Barta bounds for the 4fδ level of NLi⁹⁺ at R = 3

An electron in ℝ³ has H = −½Δ − 7/r_A − 3/r_B in atomic units, with A and B fixed 3 apart. With ξ = (r_A+r_B)/3 and η = (r_B−r_A)/3, 4fδ is ρ²e^(2iφ)f(ξ)g(η), in cylindrical ρ and φ, where f has no node and g has one node. We enclose its energy E without any integral.

Bounds are rounded outwards (lower ones down, upper ones up). Gaps come from the printed bounds.

For E = −(2/9)p², 2r_Ar_B(H−E) acts on fg as the sum of
X = −(ξ²−1)∂² − 6ξ∂ + p²(ξ²−1) − 30ξ and Y = −(1−η²)∂² + 6η∂ + p²(1−η²) − 12η.
X's lowest eigenvalue α and Y's second β grow with p and cancel at 4fδ, so α + β ≥ 0 at some p proves E ≥ −(2/9)p². Barta's inequality, applied between the nodes, keeps them within the ranges of Xf/f and Yg/g for trial functions with the right numbers of nodes. These ratios have poles unless Xf and Yg vanish at the nodes.

From below, take p = 3.442, t = (ξ−1)/(ξ+1) in [0,1), and f = (ξ+1)^(1.358) e^(−3.442ξ)h(t). Then Xf/f has the term (6.884×4.358 − 30)ξ ≥ 0.000472, and the rest is −13.4225 − 4.5602t − [t(1−t)²h″ + (3 − 13.052t − 3.716t²)h′]/h. Put h = exp(∫v dt) with v = 0.313. That makes the rest
−14.3615 − 0.5729t + 1.3590t² − 0.0980t³,
whose turning and end values are −14.3615 at t = 0, −14.4228 at 0.22 and −13.6733 at 1. Adding the ξ term's 0.000472, α ≥ −14.423.
Put g = (η−0.514)exp(∫v dη) with v = ℓ + (η−0.514)(0.891 − 0.358η), where ℓ ≈ 2.0957 has the least degree that makes Yg vanish at 0.514. Then Yg/g = 11.8474 − 12η − 11.8474η² − (1−η²)(3.7570 + 2.8051η − 0.0169η² − 0.7697η³ + 0.1282η⁴) + 6η(1.6377 + 1.0750η − 0.358η²) − (−6.3723 − 4.9073η − 1.782η² + 0.716η³), the last bracket coming from differentiating the factor (η−0.514). That is
14.4627 − 0.0716η + 0.1587η² + 0.7108η³ − 0.1451η⁴ − 0.7697η⁵ + 0.1282η⁶,
whose turning and end values are 14.7349 at η = −1, 14.4541 at −0.65, 14.4801 at −0.29, 14.4575 at 0.13, 14.5936 at 0.78 and 14.4739 at 1. So β ≥ 14.454, α + β ≥ 0.031, and E ≥ −(2/9)(3.442)² ≥ −2.6328. Here and below, coefficients are shown rounded, but each step and value uses the exact ones.

From above, take p = 3.42, and f = (ξ+1)^(1.38) e^(−3.42ξ)h(t). Then Xf/f has the term (6.84×4.38 − 30)ξ ≤ −0.0408, and the rest is −13.5792 − 4.6644t − [t(1−t)²h″ + (3 − 12.92t − 3.76t²)h′]/h. Put h = exp(∫v dt) with v = 0.28. That makes the rest
−14.4192 − 1.1252t + 1.2096t² − 0.0784t³,
whose turning and end values are −14.4192 at t = 0, −14.6893 at 0.49 and −14.4132 at 1. Adding the ξ term's −0.0408, α ≤ −14.454.
Put g = (η−0.51)exp(∫v dη) with v = ℓ + (η−0.51)(0.87 − 0.33η), where ℓ ≈ 2.0678 has the least degree that makes Yg vanish at 0.51. Then Yg/g = 11.6964 − 12η − 11.6964η² − (1−η²)(3.6762 + 2.7127η + 0.0061η² − 0.6853η³ + 0.1089η⁴) + 6η(1.6241 + 1.0383η − 0.33η²) − (−6.3692 − 4.7957η − 1.74η² + 0.66η³)
= 14.3895 − 0.1721η − 0.0566η² + 0.7580η³ − 0.1028η⁴ − 0.6853η⁵ + 0.1089η⁶,
whose turning and end values are 14.4384 at η = −1, 14.3137 at −0.79, 14.4174 at −0.26, 14.3498 at 0.35, 14.3742 at 0.71 and 14.2396 at 1. So β ≤ 14.439, α + β ≤ −0.015, and E ≤ −(2/9)(3.42)² ≤ −2.599.

At p = 3.442, α's floor −14.423 becomes −17.99 without the coefficient 0.313. At p = 3.442, β's floor 14.454 becomes 11.55 with the node 0.514 at 0.464, 12.66 with the node 0.514 at 0.564, 6.64 without the coefficient 0.891 and 11.48 without the coefficient −0.358. Without (ξ+1)^(1.358), Xf/f would fall like −9.348ξ and give no bound.

Tuning p, the nodes and the polynomials in the two exponents, of the listed degrees in t and η, gives these bounds on E. It starts from a fit to the finite-difference results below. The slack is how far the floors lie under α and β at the true p.
degrees | lower | upper | gap/(−E) | slack under α, β | time
0, 1 | −4.05 | −2.36 | 64% | 4, 7 | 80 ms
0, 2 | −2.99 | −2.49 | 19% | 4, 0.9 | 0.1 s
1, 3 | −2.630 | −2.606 | 0.91% | 0.01, 0.04 | 0.1 s
1, 4 | −2.628 | −2.606 | 0.84% | 0.01, 0.01 | 0.1 s
2, 5 | −2.6257 | −2.6243 | 0.053% | 0.002, 0.003 | 0.2 s
3, 7 | −2.625225 | −2.625156 | 0.0026% | 1×10⁻⁵, 0.0004 | 0.2 s
4, 9 | −2.6251879 | −2.6251862 | 6.5×10⁻⁵% | 2×10⁻⁶, 5×10⁻⁶ | 0.3 s

Finite differences, uncertified, give E ≈ −2.62519 and α = −β ≈ −14.47, with g vanishing at η ≈ 0.512.